The mixture A₄B₃C₂ in a three-dimensional trap, with Gaussian forces

Four bosons A of mass 3, three bosons B of mass 1 and two bosons C of mass 2 move in ℝ³, each with p²/2m + ½mx² (ħ = ω = 1). A pair at distance r has V = 0.2 exp(−r²) for AA, V = −0.8 exp(−r²) for AB, V = −0.2 exp(−r²) for AC, V = 0 for BB, V = 0.4 exp(−r²) for BC and V = 0.4 exp(−r²) for CC. E is the ground-state energy.

Bounds, including those on the pairs' levels, are rounded outwards (lower ones down, upper ones up). The gap and percentages come from the printed numbers.

The total mass is 12 + 3 + 4 = 19. Post's identity makes H − 3/2 a sum of pair terms ½wp² + ½kr² + V, with k = mm′/19 and w = (m + m′)²/(19mm′). Bazley's projection certifies their levels.
pair | number | k | w | √(wk) | first order | level ≥
AA | 6 | 9/19 | 4/19 | 0.3158 | 0.4737 + 0.0930 | 0.5628
AB | 12 | 3/19 | 16/57 | 0.2105 | 0.3158 − 0.2245 | 0.0166
AC | 8 | 6/19 | 25/114 | 0.26316 | 0.3947 − 0.0806 | 0.3098
BB | 3 | 1/19 | 4/19 | 0.10526 | 0.1579 + 0 | 0.1578
BC | 6 | 2/19 | 9/38 | 0.15789 | 0.2368 + 0.1012 | 0.3173
CC | 1 | 4/19 | 4/19 | 0.2105 | 0.3158 + 0.1414 | 0.4363
So E ≥ 1.5 + 6 × 0.5628 + 12 × 0.0166 + 8 × 0.3098 + 3 × 0.1578 + 6 × 0.3173 + 0.4363 = 10.3679.

The internal kinetic energy of A₄, B₃ and C₂ can be reshared, since any normalized mix of pᵢ − P/N, pⱼ − P′/N′ and two species' relative momentum is conjugate to r, with P and P′ their total momenta. A share s from N bosons of total mass M gives like pairs w = 4s/M, and n unlike pairs √w = Σ√(s(N − 1)²/Mn) + √((M + M′)²/19MM′n). A gives 0.389 (was 12/19) to AA, 0.383 (was 3/19) to AB and 0.228 (was 4/19) to AC; B gives 0.877 (was 12/19) to AB, 0.075 (was 3/19) to BB and 0.048 (was 4/19) to BC; C gives 0.835 (was 12/19) to AC, 0.076 (was 3/19) to BC and 0.089 (was 4/19) to CC (0.92 s to optimize).
pair | w, rounded down | √(wk) | first order | level ≥
AA | 0.389 × 1/3 ≥ 0.12966 | 0.2478 | 0.3717 + 0.1064 | 0.4735
AB | [√(0.383 × 1/16) + √(0.877 × 1/9) + √(25/912)]² ≥ 0.39998 | 0.2513 | 0.3770 − 0.1918 | 0.1267
AC | [√(0.228 × 3/32) + √(0.835 × 1/32) + √(2/57)]² ≥ 0.24507 | 0.2782 | 0.4173 − 0.0775 | 0.3356
BB | 0.075 × 4/3 ≥ 0.10000 | 0.07255 | 0.1088 + 0 | 0.1088
BC | [√(0.048 × 2/9) + √(0.076 × 1/24) + √(49/1368)]² ≥ 0.12166 | 0.11316 | 0.1697 + 0.1338 | 0.2683
CC | 0.089 × 1 ≥ 0.089000 | 0.13688 | 0.2053 + 0.1887 | 0.3583
Now E ≥ 1.5 + 6 × 0.4735 + 12 × 0.1267 + 8 × 0.3356 + 3 × 0.1088 + 6 × 0.2683 + 0.3583 = 10.8407.

From above take exp(−½Σar²), with a = 0.44 for AA, 0.27 for AB, 0.35 for AC, 0.06 for BB, 0.064 for BC and 0.15 for CC. A pair has ⟨r²⟩ = (3/2)R and ⟨exp(−r²)⟩ = (1 + R)^(−3/2), where R is its resistance in a network of conductances a. Modes within A have stiffness 4 × 0.44 + 3 × 0.27 + 2 × 0.35 = 3.27, within B have stiffness 4 × 0.27 + 3 × 0.06 + 2 × 0.064 = 1.388 and within C have stiffness 4 × 0.35 + 3 × 0.064 + 2 × 0.15 = 1.892. Energies are rounded up.
pair | R | (3/4)a(1/m + 1/m′) | (3/4)kR | ⟨V⟩ | all such pairs
AA | 2/3.27 ≈ 0.61162 | 0.22000 | 0.21729 | 0.09776 | 3.21030
AB | (3/4)/3.27 + (2/3)/1.388 + 1/3.57769 ≈ 0.98918 | 0.27000 | 0.11714 | −0.28515 | 1.22388
AC | (3/4)/3.27 + (1/2)/1.892 + 1/3.14331 ≈ 0.81176 | 0.21875 | 0.19226 | −0.08201 | 2.63200
BB | 2/1.388 ≈ 1.4409 | 0.09000 | 0.05688 | 0 | 0.44064
BC | (2/3)/1.388 + (1/2)/1.892 + 1/1.886 ≈ 1.2748 | 0.07200 | 0.10065 | 0.11659 | 1.73544
CC | 2/1.892 ≈ 1.05708 | 0.11250 | 0.16691 | 0.13558 | 0.41499
With the centre of mass, E ≤ 11.1573.

So 10.8407 ≤ E ≤ 11.1573. The gap 0.3166 is 5.8% of the trial state's Σ|⟨V⟩| = 5.50, and resharing closed 60% of Post's. Gaussians of the unrounded widths overshoot the reshared levels by totals of 0.0033 for AA, 0.1027 for AB, 0.0086 for AC, 0.0004 for BB, 0.1231 for BC and 0.0073 for CC, leaving 0.0712 for the trial state's extra kinetic energy and rounding. Attraction wins, as E is below the free 13.5.

Changing only AB gives:
V for AB | A's share to AB | Post | reshared | upper
0.8 exp(−r²) | 0.09 | 15.881 | 15.977 | 16.330
−0.4 exp(−r²) | 0.27 | 12.382 | 12.570 | 12.757
−1.6 exp(−r²) | 0.582 | 5.329 | 6.710 | 7.275